A ground-state bootstrap for a spin-½ chain with XXX, XXZ, ZZX and ZX terms

Each site n ∈ ℤ has a spin ½, with Pauli matrices Xₙ, Yₙ, Zₙ, and

H = Σₙ [XₙXₙ₊₁Xₙ₊₂ − 0.5 XₙXₙ₊₁Zₙ₊₂ + ZₙZₙ₊₁Xₙ₊₂ + ZₙXₙ₊₁].

Without a trial state, bound ⟨Zₙ⟩ and the energy per site, e, in every translation-invariant ground state.

Bounds are rounded outwards (lower ones down, upper ones up). Widths and percentages come from the printed bounds.

A ground state is stationary and no local operator A can lower its energy, so ⟨[H, A]⟩ = 0 and ⟨A†[H, A]⟩ ≥ 0. Here

[H, Xₙ] = 2i(YₙXₙ₊₁ − 0.5Xₙ₋₂Xₙ₋₁Yₙ + Zₙ₋₁YₙXₙ₊₁ + YₙZₙ₊₁Xₙ₊₂),
[H, Yₙ] = 2i(Zₙ₋₁Zₙ − XₙXₙ₊₁ + 0.5Xₙ₋₂Xₙ₋₁Xₙ + Xₙ₋₂Xₙ₋₁Zₙ + Zₙ₋₂Zₙ₋₁Zₙ + Xₙ₋₁ZₙXₙ₊₁ − 0.5Xₙ₋₁ZₙZₙ₊₁ − Zₙ₋₁XₙXₙ₊₁ − XₙZₙ₊₁Xₙ₊₂ + ZₙXₙ₊₁Xₙ₊₂ − 0.5ZₙXₙ₊₁Zₙ₊₂),
[H, Zₙ] = 2i(−Zₙ₋₁Yₙ − Xₙ₋₂Xₙ₋₁Yₙ − Zₙ₋₂Zₙ₋₁Yₙ − Xₙ₋₁YₙXₙ₊₁ + 0.5Xₙ₋₁YₙZₙ₊₁ − YₙXₙ₊₁Xₙ₊₂ + 0.5YₙXₙ₊₁Zₙ₊₂).

A semidefinite program over locally translation-invariant density matrices on four spins gives only ⟨Zₙ⟩ ≥ −1. Each line adds one equation, or the real part of one inequality, rescaled and with its strings translated to the origin. It was picked for its gain and brevity, from up to 12 violated ones tried at that step. Its value at the previous optimum and the program's new bound follow.
- A = Y₁X₂: ⟨2X₁ − 2X₁Z₂ + 2Z₁X₂ − 2Z₁X₃ + Z₁Z₃ − 2Y₁Y₂X₃ − 2Z₁Z₂X₃ − X₁X₂X₃X₄ − 2X₁X₂Z₃X₄ − 2Y₁Y₂Z₃X₄ − 2Z₁Z₂Z₃X₄⟩ = 0 (was 1.00), and now ⟨Zₙ⟩ ≥ −0.976.
- A = X₂ − 3X₁X₂: ⟨38Z₁X₂ + 6X₁Z₃ − 19X₁X₂Z₃ − 12X₁Z₂X₃ + 40Z₁Z₂X₃ − 12X₁Z₂Z₃X₄⟩ ≤ 0 (was 1.54), and now ⟨Zₙ⟩ ≥ −0.974.
- A = Y₁: ⟨2X₁X₂ − 2Z₁Z₂ − X₁X₂X₃ − 2X₁X₂Z₃ + X₁Z₂Z₃ + Z₁X₂Z₃ − 2Z₁Z₂Z₃⟩ = 0 (was −0.27), and now ⟨Zₙ⟩ ≥ −0.971.
- A = 3X₁X₂ − X₁Z₂: ⟨6X₁X₂ + 36Z₁X₂ − 6Z₁Z₂ + 3X₁X₂X₃ − 15X₁X₂Z₃ + 12X₁Z₂X₃ − 3X₁Z₂Z₃ − 3Z₁X₂Z₃ + 38Z₁Z₂X₃ − 6Z₁Z₂Z₃⟩ ≤ 0 (was 1.90), and now ⟨Zₙ⟩ ≥ −0.959.

Starting afresh from ⟨Zₙ⟩ ≤ 1:
- A = Y₁: ⟨2X₁X₂ − 2Z₁Z₂ − X₁X₂X₃ − 2X₁X₂Z₃ + X₁Z₂Z₃ + Z₁X₂Z₃ − 2Z₁Z₂Z₃⟩ = 0 (was −4.00), and now ⟨Zₙ⟩ ≤ 0.715.
- A = Y₁Y₂ − iZ₁Y₂: ⟨4Z₁ + 4X₁X₂ + 10Z₁X₂ + 4Z₁Z₂ + 8X₁X₂X₃ − 3X₁X₂Z₃ + 4X₁Z₂X₃ + 12Z₁Z₂X₃ + 4X₁X₂X₃X₄ − 2X₁X₂X₃Z₄ + 4X₁Z₂Z₃X₄⟩ ≤ 0 (was 16.36), and now ⟨Zₙ⟩ ≤ 0.635.
- A = Z₂ + iZ₁Y₂: ⟨4Z₁ + 8Z₁X₂ + 10X₁X₂X₃ − 3X₁X₂Z₃ + 10Z₁Z₂X₃ + 4Z₁X₃X₄ − 2Z₁X₃Z₄⟩ ≤ −4 (was 1.03), and now ⟨Zₙ⟩ ≤ 0.600.
- A = Y₁X₂: ⟨2X₁ − 2X₁Z₂ + 2Z₁X₂ − 2Z₁X₃ + Z₁Z₃ − 2Y₁Y₂X₃ − 2Z₁Z₂X₃ − X₁X₂X₃X₄ − 2X₁X₂Z₃X₄ − 2Y₁Y₂Z₃X₄ − 2Z₁Z₂Z₃X₄⟩ = 0 (was 1.40), and now ⟨Zₙ⟩ ≤ 0.594.

Starting afresh from e ≤ 1.530:
- A = X₁ − 3iY₁X₂: ⟨12Z₁ + 56Z₁X₂ + 54X₁X₂X₃ − 19X₁X₂Z₃ + 58Z₁Z₂X₃ − 6X₁X₂X₄⟩ ≤ −12 (was 85.55), and now e ≤ 0.041.
- A = 2X₁Y₂ + Y₁Z₂: ⟨10Z₁X₂ + 28X₁X₂X₃ − 19X₁X₂Z₃ + 4X₁Y₂Y₃ + 12Z₁Z₂X₃ + 4X₁X₂X₄ − 8Z₁X₃X₄ + 4Z₁X₃Z₄⟩ ≤ 0 (was 7.98), and now e ≤ 0.022.
- A = X₁Y₂: ⟨2Z₁X₂ − Z₁Z₂ + X₁X₃ + 2X₁Z₃ − 2X₁X₂X₃ − X₁X₂Y₃Y₄ − 2X₁X₂Z₃X₄ + 2X₁Z₂X₃X₄ − X₁Z₂X₃Z₄⟩ = 0 (was 1.08), and now e ≤ 0.017.

The state may be averaged over complex conjugation and over the Pauli strings that commute with H, which settles many equations. With the remaining ones that fit the window (for single strings A within it), and the inequalities of all A on k adjacent spins, the bounds are as follows. Widths are those of e, relative to the estimate |e| ≈ 1.53035 from the trial state below.

spins | k | equations | ⟨Zₙ⟩ | e | width / |e| | time
3 | 1 | 1 | −1 to 0.647 | −2.062 to 0.182 | 147% | 0.04 s
4 | 2 | 5 | −0.882 to 0.516 | −1.565 to −0.094 | 96% | 0.08 s
5 | 3 | 22 | −0.237 to 0.504 | −1.541 to −0.807 | 48% | 1 s
6 | 3 | 92 | −0.197 to 0.502 | −1.541 to −0.829 | 47% | 18 s

A matrix-product state of bond dimension 32 has ⟨Zₙ⟩ = 0.5015 and proves e ≤ −1.53035. On five spins:

conditions | ⟨Zₙ⟩
equations only | −0.762 to 0.595
equations, k = 1 | −0.759 to 0.542
equations, k = 2 | −0.622 to 0.506
equations, k = 3 | −0.237 to 0.504
e ≤ −1.53035 only | 0.286 to 0.547
equations, k = 3, e ≤ −1.53035 | 0.330 to 0.503

The interval from commutators, of width 0.741, is 2.8 times wider than the one from the trial energy, of width 0.261. On five spins positivity alone gives e ≥ −1.541, and commutators add nothing to these digits. Without a trial state, the best bounds are −0.197 ≤ ⟨Zₙ⟩ ≤ 0.502 and −1.541 ≤ e ≤ −0.829. They come from the first table's row for six spins. The programs' certificates are not printed.